The best order of 6 unequal ions in a linear harmonic trap

6 classical particles move on the x axis: 2 of kind A (charge q = 1, trap energy x²), 2 of kind B (charge q = 3, trap energy x²) and 2 of kind C (charge q = 3, trap energy 1.5x²). A pair at distance r adds qq′/r. Find the order in the ground state, and enclose its energy E₀.

Bounds, including the cost of other orders, are rounded outwards (lower ones down, upper ones up), and the closest rival's energy down and its slack up. Percentages come from the printed bounds.

Clusters first. Write each trap energy as kx²/2. The k total 14, so Lagrange's identity bounds the trap energy below by Σ_pairs kk′r²/28, and each pair can be minimized alone.
pair | number | energy | best r | minimum
AA | 1 | (1/7)r² + 1/r | 1.518 | 0.9880
AB | 4 | (1/7)r² + 3/r | 2.19 | 2.0550
AC | 4 | (3/14)r² + 3/r | 1.913 | 2.3524
BB | 1 | (1/7)r² + 9/r | 3.158 | 4.2746
BC | 4 | (3/14)r² + 9/r | 2.759 | 4.8932
CC | 1 | (9/28)r² + 9/r | 2.41 | 5.6013
So E₀ ≥ 48.06. The sum of a triple's three such pair energies has the minimum (certified as below) AAB 5.446 (×2), AAC 6.161 (×2), BAB 8.608 (×2), BAC 9.660 (×8), CAC 10.846 (×2), BCB 15.062 (×2), BCC 16.804 (×2). Each pair lies in 4 triples, and dividing the total by 4 gives E₀ ≥ 50.78. The 15 clusters of 4, divided by 6, give 53.64. The 6 clusters of 5, divided by 4, give 56.14.

In a fixed order each pair energy is convex in x′ − x, so it lies above its tangent at trial positions, a constant force qq′/r². The particles then decouple. With G the net force on one from the others, minimizing kx²/2 − Gx gives E ≥ E_trial − Σ (kx − G)²/(2k) for that whole order. Take BCAACB at −2.7, −1.2, −0.3, 0.3, 1.2, 2.7. For each later particle, a row gives the distance, the pair energy and the force on that particle.
B₁ | 1.5, 6, 4 | 2.4, 1.25, 0.521 | 3, 1, 0.333 | 3.9, 2.308, 0.592 | 5.4, 1.667, 0.309
C₂ | 0.9, 3.333, 3.704 | 1.5, 2, 1.333 | 2.4, 3.75, 1.563 | 3.9, 2.308, 0.592
A₃ | 0.6, 1.667, 2.778 | 1.5, 2, 1.333 | 3, 1, 0.333
A₄ | 0.9, 3.333, 3.704 | 2.4, 1.25, 0.521
C₅ | 1.5, 6, 4
particle | G | kx | slack
B₁ | −5.755 | −5.4 | 0.032
C₂ | −3.192 | −3.6 | 0.028
A₃ | −0.219 | −0.6 | 0.036
A₄ | 0.219 | 0.6 | 0.036
C₅ | 3.192 | 3.6 | 0.028
B₆ | 5.755 | 5.4 | 0.032
The rows' pair energies sum to 12.225 + 11.391 + 4.667 + 4.583 + 6, and the trap adds 19.080. The minimum for BCAACB is therefore in [57.75, 57.95].

trial for BCAACB | lower | upper | gap/E₀
equal spacing 1.1 from −2.75, matched to the equilibrium | 31 | 63 | 55%
equilibrium rounded to 0.1 | 57.75 | 57.95 | 0.35%
equilibrium rounded to 0.01 | 57.903 | 57.923 | 0.035%
equilibrium rounded to 0.001 | 57.92135 | 57.92150 | 0.00026%
Measured from the final upper bound, the cluster bounds leave 17%, 12%, 7.4% and 3.1%.

The closest rival, BACACB, taken at −2.65, −1.43, −0.56, 0.31, 1.22, 2.77, has the unbalanced forces −0.026, −0.016, 0.088, −0.102, 0.085, −0.01, so it can't go below its energy less its slack, 58.703 − 0.006 = 58.697. Certifying all 48 orders (up to reflection) at their equilibria, in interval arithmetic, took 0.09 s. The table has the lowest 14 and the highest two.
rank | order | spacings | E, at least
1 | BCAACB | 1.55, 0.90, 0.57, 0.90, 1.55 | 57.92149
2 | BACACB | 1.22, 0.87, 0.86, 0.92, 1.55 | 58.702
3 | BAACCB | 1.20, 0.60, 0.83, 1.24, 1.54 | 59.08
4 | BACCAB | 1.22, 0.87, 1.20, 0.87, 1.22 | 59.62
5 | BBAACC | 1.49, 0.94, 0.57, 0.87, 1.36 | 60.18
6 | BCAABC | 1.54, 0.89, 0.56, 0.89, 1.31 | 60.55
7 | BBACAC | 1.48, 0.96, 0.86, 0.85, 1.04 | 60.72
8 | BBCAAC | 1.48, 1.28, 0.83, 0.58, 1.03 | 60.91
9 | BACABC | 1.22, 0.86, 0.86, 0.91, 1.31 | 61.38
10 | BCABAC | 1.54, 0.91, 0.85, 0.82, 1.03 | 61.61
11 | BABACC | 1.20, 0.84, 0.86, 0.88, 1.35 | 61.73
12 | BAACBC | 1.20, 0.59, 0.82, 1.23, 1.30 | 61.83
13 | BCBAAC | 1.53, 1.21, 0.81, 0.57, 1.02 | 61.96
14 | BABCAC | 1.20, 0.84, 1.19, 0.84, 1.04 | 62.44
47 | ABCBCA | 0.83, 1.25, 1.18, 1.17, 0.87 | 68.83
48 | ACBBCA | 0.87, 1.16, 1.17, 1.16, 0.87 | 70.30
The first equilibrium's energy is at most 57.92150. So 57.92149 ≤ E₀ ≤ 57.92150, and the ground state is BCAACB. Any inequivalent order costs at least 0.78 more, about 1.3% of E₀.